A massless particle in a sum of two powers: local-energy bounds for a nonlocal operator

In the continuum in three dimensions (ħ = c = 1), H = |p| + V(r), where |p| = √(−∇²) and V = r^(3/2) + 15√r. Bound the lowest level E for ℓ = 0, ℓ = 1 and ℓ = 3. Gaps are relative to the kinetic energy.

Bounds are rounded outwards (lower ones down, upper ones up). Gaps come from the printed numbers.

Dividing out r^ℓ turns each sector into the radial problem in D = 3 + 2ℓ dimensions. The kernel of |p| is negative off the diagonal, so Barta's inequality survives: E ≥ inf L, with L = V + (|p|ψ)/ψ, for any positive ψ. Take ψ = z^h Q(z), with z = a²/(a² + r²), h = (D + 1)/2 and a polynomial Q. Since z^h is the Poisson kernel, |p| acts on it by a derivative in a, and further derivatives give |p|z^(h+j) = z^h Tⱼ(z)/a, with T₀ = 2hz − 1 and Tⱼ₊₁ = Tⱼ + [Tⱼ/2 − (1 − z)(hTⱼ + zTⱼ′)]/(h + j). For each number of terms, a is chosen anew and linear programs choose Q, which is rounded to integers, and interval arithmetic proves each infimum. The tables show L at a few radii, the Ritz upper bound from the same functions, and the gap between the two bounds.

For ℓ = 0, D = 3, and the recursion starts with T₀ = −1 + 4z, T₁ = −1/4 − 2z + 6z², T₂ = −1/8 − z/2 − 3z² + 8z³ and T₃ = −5/64 − z/4 − 3z²/4 − 4z³ + 10z⁴.
- a = 0.25 and Q = 1 give L = V + (−4 + 16z) ≥ 10.1, tightest at r ≈ 0.46. This ψ has ⟨|p|⟩ = 6 and ⟨V⟩ ≈ 6.7396.
- a = 0.3 and Q = 2 + z give L = V + (−15 + 40z + 40z²)/(2Q) ≥ 10.5, tightest at r ≈ 0.47.
- a = 0.25 and Q = 19 − 29z + 16z² give L = V + (−55 + 504z − 888z² + 512z³)/Q ≥ 11.98, tightest at r ≈ 0.17 and 0.47.
- a = 0.25 and Q = 62 − 54z − 205z² + 591z³ − 588z⁴ + 212z⁵ give L ≥ 12.15, tightest at r ≈ 0.24 and 0.47.
- With four terms the search removed under 15% of the error, so no bound is listed.
terms | L(0.05) | L(0.15) | L(0.3) | L(0.6) | L(1.5) | lower | upper | gap | lower bound's time
1 | 14.75 | 13.63 | 10.94 | 10.45 | 16.64 | 10.1 | 12.740 | 63% | 10 ms
2 | 13.76 | 13.47 | 11.38 | 10.86 | 16.92 | 10.5 | 12.310 | 43% | 0.2 s
3 | 14.16 | 12.04 | 12.22 | 12.20 | 17.90 | 11.98 | 12.302 | 7.6% | 0.3 s
6 | 13.50 | 12.21 | 12.20 | 12.33 | 17.87 | 12.15 | 12.284 | 3.2% | 0.4 s
With up to eight terms Ritz reaches 12.279, which leaves a gap of 3.1% of the kinetic energy, itself about 4.21.

For ℓ = 1, D = 5, and the recursion starts with T₀ = −1 + 6z, T₁ = −1/6 − 2z + 8z², T₂ = −1/16 − 3z/8 − 3z² + 10z³ and T₃ = −1/32 − 3z/20 − 3z²/5 − 4z³ + 12z⁴.
- a = 0.3 and Q = 1 give L = V + (−10 + 60z)/3 ≥ 12.7, tightest at r ≈ 0.59. This ψ has ⟨|p|⟩ = 25/3 and ⟨V⟩ ≈ 7.7774.
- a = 0.4 and Q = 1 + z give L = V + (−35 + 120z + 240z²)/(12Q) ≥ 13.5, tightest at r ≈ 0 and 0.62.
- a = 0.4 and Q = 6 − 10z + 7z² give L = V + (−1145 + 12810z − 24240z² + 16800z³)/(96Q) ≥ 14.65, tightest at r ≈ 0 and 0.38.
- a = 0.4 and Q = 13 − z − 27z² + 23z³ give L = V + (−5695 + 41604z + 28416z² − 173760z³ + 132480z⁴)/(192Q) ≥ 14.93, tightest at r ≈ 0.29 and 0.59.
- a = 0.4 and Q = 4 + 115z − 465z² + 794z³ − 652z⁴ + 212z⁵ give L ≥ 15.08, tightest at r ≈ 0.20 and 0.37.
terms | L(0.08) | L(0.25) | L(0.5) | L(1) | L(2.5) | lower | upper | gap | lower bound's time
1 | 19.60 | 16.09 | 12.92 | 14.32 | 24.62 | 12.7 | 16.111 | 65% | 10 ms
2 | 17.11 | 16.13 | 13.86 | 14.98 | 25.08 | 13.5 | 15.157 | 32% | 0.2 s
3 | 17.74 | 15.26 | 14.78 | 16.45 | 26.15 | 14.65 | 15.157 | 9.7% | 0.3 s
4 | 17.67 | 15.00 | 14.98 | 16.07 | 25.80 | 14.93 | 15.143 | 4.1% | 0.4 s
6 | 16.879 | 15.117 | 15.115 | 15.540 | 23.448 | 15.08 | 15.1321 | 0.99% | 0.6 s
With up to eight terms Ritz reaches 15.1319, which leaves a gap of 0.99% of the kinetic energy, itself about 5.24.

For ℓ = 3, D = 9, and the recursion starts with T₀ = −1 + 10z, T₁ = −1/10 − 2z + 12z², T₂ = −1/40 − z/4 − 3z² + 14z³ and T₃ = −1/112 − z/14 − 3z²/7 − 4z³ + 16z⁴.
- a = 0.5 and Q = 1 give L = V + (−2 + 20z) ≥ 17.7, tightest at r ≈ 0.82. This ψ has ⟨|p|⟩ = 9 and ⟨V⟩ ≈ 10.514.
- a = 0.5 and Q = 28 − 64z + 43z² give L = V + (−907 + 15890z − 35880z² + 24080z³)/(20Q) ≥ 18.81, tightest at r ≈ 0.40 and 0.80.
- a = 0.6 and Q = 3 + 13z − 36z² + 24z³ give L = V + (−253 + 790z + 17760z² − 42000z³ + 26880z⁴)/(42Q) ≥ 18.88, tightest at r ≈ 0.44 and 0.82.
- a = 0.6 and Q = 1 + 13960z − 51708z² + 83696z³ − 67004z⁴ + 21926z⁵ give L ≥ 18.952, tightest at r ≈ 0, 0.40 and 0.70.
- With two terms the search removed under 15% of the error, so no bound is listed.
terms | L(0.12) | L(0.4) | L(0.8) | L(1.5) | L(4) | lower | upper | gap | lower bound's time
1 | 22.15 | 19.93 | 17.75 | 20.21 | 36.31 | 17.7 | 19.514 | 27% | 10 ms
3 | 25.44 | 18.82 | 18.82 | 21.00 | 36.76 | 18.81 | 19.008 | 3.0% | 0.3 s
4 | 22.44 | 18.92 | 18.88 | 20.74 | 36.34 | 18.88 | 19.000 | 1.8% | 0.4 s
6 | 21.765 | 18.953 | 18.964 | 20.432 | 32.56 | 18.952 | 18.9954 | 0.65% | 0.6 s
With up to eight terms Ritz reaches 18.9953, which leaves a gap of 0.65% of the kinetic energy, itself about 6.68.

The step from ℓ = 0 to ℓ = 1 is between 2.80 and 2.99.